Stability against breakup of charges (−3, −3, +4, +3) of masses (10, 10, 1.5, 1) in a plane

Four point charges move in a continuous plane, with H = Σ pᵢ²/2mᵢ + Σᵢ<ⱼ qᵢqⱼ/rᵢⱼ and ħ = 1. Particles 1 to 4 have charges −3, −3, +4, +3 and masses 10, 10, 1.5, 1. E is the bottom of the spectrum, at zero total momentum, with identical particles symmetric in space. Labels such as 13 name groups of particles. Is there a bound state, and by how much?

All bounds are rounded outwards (lower ones down, upper ones up), with T and the required −V rounded up. Percentages come from the printed numbers and, except the first trial function's, are rounded down.

By the HVZ theorem the continuum starts at the lowest breakup into two fragments. A trial energy proves binding only against lower bounds on those. A fragment with no attraction counts as 0, and a pair with attraction −g/r and ν = 1/mᵢ + 1/mⱼ has −2g²/ν. Triples are bounded below by a verified local energy (Barta) or by their pairs. Upper bounds come from Gaussians or from their own breakups. Rounded outwards:
13, 23: g = 12, ν = 23/30, energy [−375.66, −375.65]
14, 24: g = 9, ν = 1.1, energy [−147.28, −147.27]
123: [−524.99, −522.43], at least 39% below its pair 13
124: [−180.05, −179.00], at least 21% below its pair 14
134, 234: [−376.38, −375.65], not shown to be below its pair 13

The breakups, up to symmetry, are:
fragments | their charges | energy
13 + 24 | +1, 0 | [−522.94, −522.92]
123 + 4 | −2, +3 | [−524.99, −522.43]
134 + 2 | +4, −3 | [−376.38, −375.65]
124 + 3 | −3, +4 | [−180.05, −179.00]
12 + 34 | −6, +7 | 0
The threshold is in [−524.99, −522.92]. If the lowest breakup has oppositely charged fragments, their 1/r tail binds them. So it's enough to get below the breakups whose fragments aren't oppositely charged, which lie at or above −522.94 (13 + 24).

A first trial function is exp(−Σ aᵢⱼrᵢⱼ²), with a₁₃ = a₂₃ = 210, a₁₄ = a₂₄ = 28 and the rest zero. Its kinetic energy is Σaν ≈ (2 × 210 × 23/30 + 2 × 28 × 1.1) ≈ 384. Each ⟨1/r⟩ is √(2π/Ω), where Ω is the pair's resistance in a network of conductances aᵢⱼ: Ω₁₂ = 0.008403, Ω₁₃ = Ω₂₃ = 0.004482, Ω₁₄ = Ω₂₄ = 0.01996, Ω₃₄ = 0.02024. The potential energy is 9 × 27.34 − 24 × 37.44 − 18 × 17.74 + 12 × 17.62 ≈ −760. The total, about −376, is 28% short of −524.99.

Sums of such Gaussians, symmetrized and with every aᵢⱼ locally optimized as a random search adds terms, under a growing cap on their widths, give in ball arithmetic the upper bounds U. Margins are relative, and rounded down.
Gaussians | U | margin below −524.99 | below −522.92 (no proof) | seconds
1 | −462 | −12.0% | −11.7% | 0.01
3 | −557 | 6.09% | 6.51% | 0.05
8 | −608 | 15.8% | 16.2% | 0.2
20 | −620.43 | 18.1% | 18.6% | 0.7
60 | −623.10 | 18.6% | 19.1% | 2.0
200 | −623.31 | 18.7% | 19.1% | 8.9

U first passes −524.99 with three Gaussians. The system is bound, by at least 98.3. A separate splitting of H into triples gives E ≥ −740.8, so the binding energy is at most 218.

In the last trial state (⟨1/r⟩ is rounded so as to raise the energy, and ⟨r⟩ is uncertified):
pairs | qᵢqⱼ | ⟨1/r⟩ | ⟨r⟩ | ⟨r⟩ of the pair alone
12 | +9 | 28.838 | 0.0472 | –
13, 23 | −12 | 52.678 | 0.0383 | 0.0319
14, 24 | −9 | 26.501 | 0.0735 | 0.0611
34 | +12 | 19.594 | 0.0826 | –
Its potential energy is thus V ≤ −1246.6, and its kinetic energy is found to be T ≤ 517.26/m₁ + 517.26/m₂ + 599.77/m₃ + 120.03/m₄. For other masses the same state, best dilated, gives E ≤ −V²/(4T). That proves binding if it's below each breakup whose fragments don't have opposite charges, since a 1/r tail binds any that do. For example:
change | T | E ≤ | those breakups ≥ | verdict
m₁ × 0.8 | 636.27 | −610.5 | −519.7 (14 + 23) | bound
m₁ × 1.25 | 612.99 | −633.7 | −533.0 (13 + 24) | bound
m₃ × 0.8 | 723.30 | −537.1 | −455.9 (13 + 24) | bound
m₃ × 1.25 | 543.36 | −715.0 | −602.1 (13 + 24) | bound
m₄ × 0.8 | 653.34 | −594.6 | −495.7 (13 + 24) | bound
m₄ × 1.25 | 599.33 | −648.2 | −555.7 (13 + 24) | bound
m₁ and m₂ × 0.8 | 649.20 | −598.4 | −507.8 (13 + 24) | bound
m₁ and m₂ × 1.25 | 602.64 | −644.6 | −535.8 (13 + 24) | bound
At the original masses it's enough that −V ≥ 1144.2 > √(4 × 623.33 × 524.99). The repulsions add up to at most 494.7 and can only raise thresholds, so they could all be 20% stronger.